A moment bootstrap for the t–J model on the ladder with unequal legs at n = 1/2

Spin-½ electrons move on an infinite one-dimensional lattice with sites A and B in each cell, and the operators c are projected so that no site is doubly occupied. Each cell's bonds, with the far end's cell offset in brackets, are of three types:
  α (one leg): A–A(1), with t = 1, J = 0.4
  β (the other leg): B–B(1), with t = 0.5, J = 0.1
  γ (rungs): A–B, with t = 0.5, J = 0.1
Each site has three bonds.

  H = Σ_bonds [−t T_ij + J(S_i·S_j − (1/4) n_i n_j)],

with T_ij = Σ_σ (c†_iσ c_jσ + h.c.), n_i = n_i↑ + n_i↓ and S_i the spin at i. There are n = 1/2 electrons per site, or 1 per cell, and e is the ground-state energy per site. Which families of operators raise the lower bound on e most?

Bounds on e are rounded outwards (lower ones down, upper ones up), and a tiny safety margin can shift even round values. Gaps and percentages come from the rounded bounds.

For any operators O_a, the matrix ⟨O_a† O_b⟩ is positive semidefinite. The expectation values (moments) of a ground state averaged over the symmetries of H obey this. So the least energy of all symmetric moments that do, and that have the given density, is a lower bound, which a sum of squares certifies. Sites are named by position, so B1 is site B of cell 1. The equations of motion
  [c↑(A1), H] = −[c↑(A0) + c↑(A2)] − 0.5 c↑(B1) − 0.1 [n(A0) + n(A2)] c↑(A1) + 0.2([S(A0) + S(A2)]·σ c(A1))↑ + 0.5 n(A1) [c↑(A0) + c↑(A2)] − (S(A1)·σ [c(A0) + c(A2)])↑ − 0.025 n(B1) c↑(A1) + 0.05(S(B1)·σ c(A1))↑ + 0.25 n(A1) c↑(B1) − 0.5(S(A1)·σ c(B1))↑,
  [c↑(B1), H] = −0.5 [c↑(B0) + c↑(A1) + c↑(B2)] − 0.025 [n(B0) + n(A1) + n(B2)] c↑(B1) + 0.05([S(B0) + S(A1) + S(B2)]·σ c(B1))↑ + 0.25 n(B1) [c↑(B0) + c↑(A1) + c↑(B2)] − 0.5(S(B1)·σ [c(B0) + c(A1) + c(B2)])↑
suggest which O to try, with σ the Pauli matrices.

Positive density matrices on single bonds, kept throughout, give e ≥ −1.0001. At that optimum the amplitudes g = ⟨c†_i↑ c_j↑⟩ around site A have Σg² = 3 × 0.250² ≈ 0.188, about at Pauli's limit ⟨n↑⟩(1 − ⟨n↑⟩) = 0.250 × 0.750 ≈ 0.188. Operators are taken from windows: those of radius 0 to 5, counted in bonds, around the sites B0 B1 hold 2, 6, 10, 14, 18 and 22 sites. Taking as O every c_i and c†_i in the largest window gives −0.7282. That optimum has Σg² = 2 × 0.202² + 0.101² ≈ 0.092. The site is empty, spin up or spin down with probabilities 0.437, 0.2815 and 0.2815, and Cauchy–Schwarz limits Σg² to 0.437 × 0.2815 ≈ 0.123. With windows of radius 0, 1, 2, 3 and 5 this bound is −1.0001, −0.8128, −0.7503, −0.7340 and −0.7282.

Upper bounds come from trial states. Uncorrelated sites, filled at random, have energy −0.01875. A Fermi sea with one fixed spin direction on each site (a net spin of 0.25 per site) gives e ≤ −0.5053. Matrix-product states of bond dimension 16, 40 and 100 give e ≤ −0.5540, −0.5606 and −0.5624. A gap is the distance from a lower bound to −0.5624, relative to the energy −0.01875 + 0.5624 ≈ 0.5437 gained over the uncorrelated sites.

Each round now tries every remaining family and keeps the best. One-site operators fill the window of radius 2, and the others that of radius 1, which has 6 bonds. Here a pair i, j is a bond; a triple i, j, k is any three connected sites; l is two bonds from i; ñ_i = n_i − 2/3. Adjoints and all spin components are included. The 4-site ρ is the density matrix of the sites A0 B0 A1 B1. A ground state also has ⟨[H, O]⟩ = 0, which is tried for number-conserving O of low degree whose equation needs no new moments. Trials above a size limit were skipped. Each entry is the rise of the rounded lower bound, in percent of the distance 0.1658 from −0.7282 to the upper bound, and 0 stands for anything under 0.05.
family | new moments at first | round 1 | round 2 | round 3 | round 4 | round 5 | round 6
{n_i, S_i, c†_i c_j} | 74 | 30.5 | 1.6 | 3.4 | kept | kept | kept
c_i c_j | 16 | 0 | 0 | 0 | 0 | 0 | 0
ñ_i c_j | 84 | 18.0 | 3.0 | 3.4 | 2.8 | kept | kept
S_i c_j | 102 | 49.8 | kept | kept | kept | kept | kept
c†_i c_j c_k | 453 | 17.7 | 6.0 | kept | kept | kept | kept
c_i c_j c_k | 121 | 0 | 0 | 1.3 | 0.6 | 0.3 | 0.1
c†_i c_l | 30 | 0 | 0 | 0 | 0.2 | 0.2 | not tried
c_i c_l | 20 | 0 | 0 | 0 | 0 | 0 | 0
ñ_i c_l | 88 | 0.3 | 0.2 | 1.2 | 0.7 | 0.7 | not tried
S_i c_l | 114 | 1.7 | 4.2 | 3.3 | 2.2 | 1.6 | kept
S_i S_l | 24 | 0 | 0 | 0 | 0 | 0 | 0
4-site ρ | 54 | 10.6 | 0.4 | 0.5 | 0.7 | 0.1 | 0.1
⟨[H, O]⟩ = 0 | 0 | no equations | no equations | 0 | 0.1 | 1.0 | 1.0
Once S_i c_j is in, the gain from S_i c_l grows from 1.7% to 4.2%. Once c†_i c_j c_k is in, the gain from {n_i, S_i, c†_i c_j} grows from 1.6% to 3.4%. Most of what {n_i, S_i, c†_i c_j} offered in round 1 is also supplied by S_i c_j. Most of what ñ_i c_j offered in round 1 is also supplied by S_i c_j.

In the ladder each row adds to those above it. The last columns are some uncertified means at one optimum. Sums and limits use their unrounded values.
added | moments | largest matrix | seconds for this solve alone | lower bound | gap | T_ij on α | S_i·S_j on α | T_ij on β | T_ij on γ | S_i·S_j on γ | Σg² | its Cauchy–Schwarz limit
bonds only | 11 | 2 | <0.1 | −1.0001 | 81% | 1.000 | 0.000 | 1.000 | 1.000 | 0.000 | 0.188 | 0.125
c_i | 39 | 22 | <0.1 | −0.7282 | 30% | 0.808 | −0.120 | 0.689 | 0.404 | −0.216 | 0.092 | 0.123
S_i c_j | 141 | 34 | <0.1 | −0.6456 | 15% | 0.726 | −0.052 | 0.651 | 0.389 | −0.035 | 0.075 | 0.124
c†_i c_j c_k | 615 | 82 | 0.9 | −0.6357 | 13% | 0.726 | −0.047 | 0.642 | 0.361 | −0.041 | 0.074 | 0.124
{n_i, S_i, c†_i c_j} | 646 | 82 | 1 | −0.6300 | 12% | 0.694 | −0.054 | 0.637 | 0.385 | −0.059 | 0.069 | 0.125
ñ_i c_j | 754 | 94 | 1 | −0.6253 | 12% | 0.686 | −0.057 | 0.629 | 0.386 | −0.060 | 0.068 | 0.125
S_i c_l | 904 | 106 | 2 | −0.6226 | 11% | 0.688 | −0.058 | 0.631 | 0.371 | −0.057 | 0.068 | 0.125
⟨[H, O]⟩ = 0 | 904 | 106 | 2 | −0.6210 | 11% | 0.689 | −0.056 | 0.633 | 0.361 | −0.063 | 0.067 | 0.125
all the others at once | 1079 | 118 | 3 | −0.6189 | 10% | 0.688 | −0.054 | 0.633 | 0.356 | −0.065 | 0.067 | 0.125

From the bound −0.6210 after round 6, leaving out c_i costs 0.0342; S_i c_j costs 0.0246; c†_i c_j c_k costs 0.0083; ñ_i c_j costs 0.0054; S_i c_l costs 0.0027; {n_i, S_i, c†_i c_j} costs 0.0021; ⟨[H, O]⟩ = 0 costs 0.0016.

The gap 0.0565 of the best bound splits among the terms of H by the difference of their uncertified means:
term | coefficient per site | mean in the bound | in the best trial state | part of the gap
T_ij on α bonds | −0.5 | 0.688 | 0.570 | 0.059
S_i·S_j on α bonds | 0.2 | −0.054 | −0.033 | 0.004
n_i n_j on α bonds | −0.05 | 0.164 | 0.192 | −0.001
T_ij on β bonds | −0.25 | 0.633 | 0.526 | 0.027
T_ij on γ bonds | −0.25 | 0.356 | 0.472 | −0.029
S_i·S_j on γ bonds | 0.05 | −0.065 | −0.129 | −0.003
Three smaller terms, not listed, make up 0.0002.

Result: −0.6189 ≤ e ≤ −0.5624, a gap of 10%. The best mean-field energy found, −0.5053, is too high by 0.0571 to 0.1136.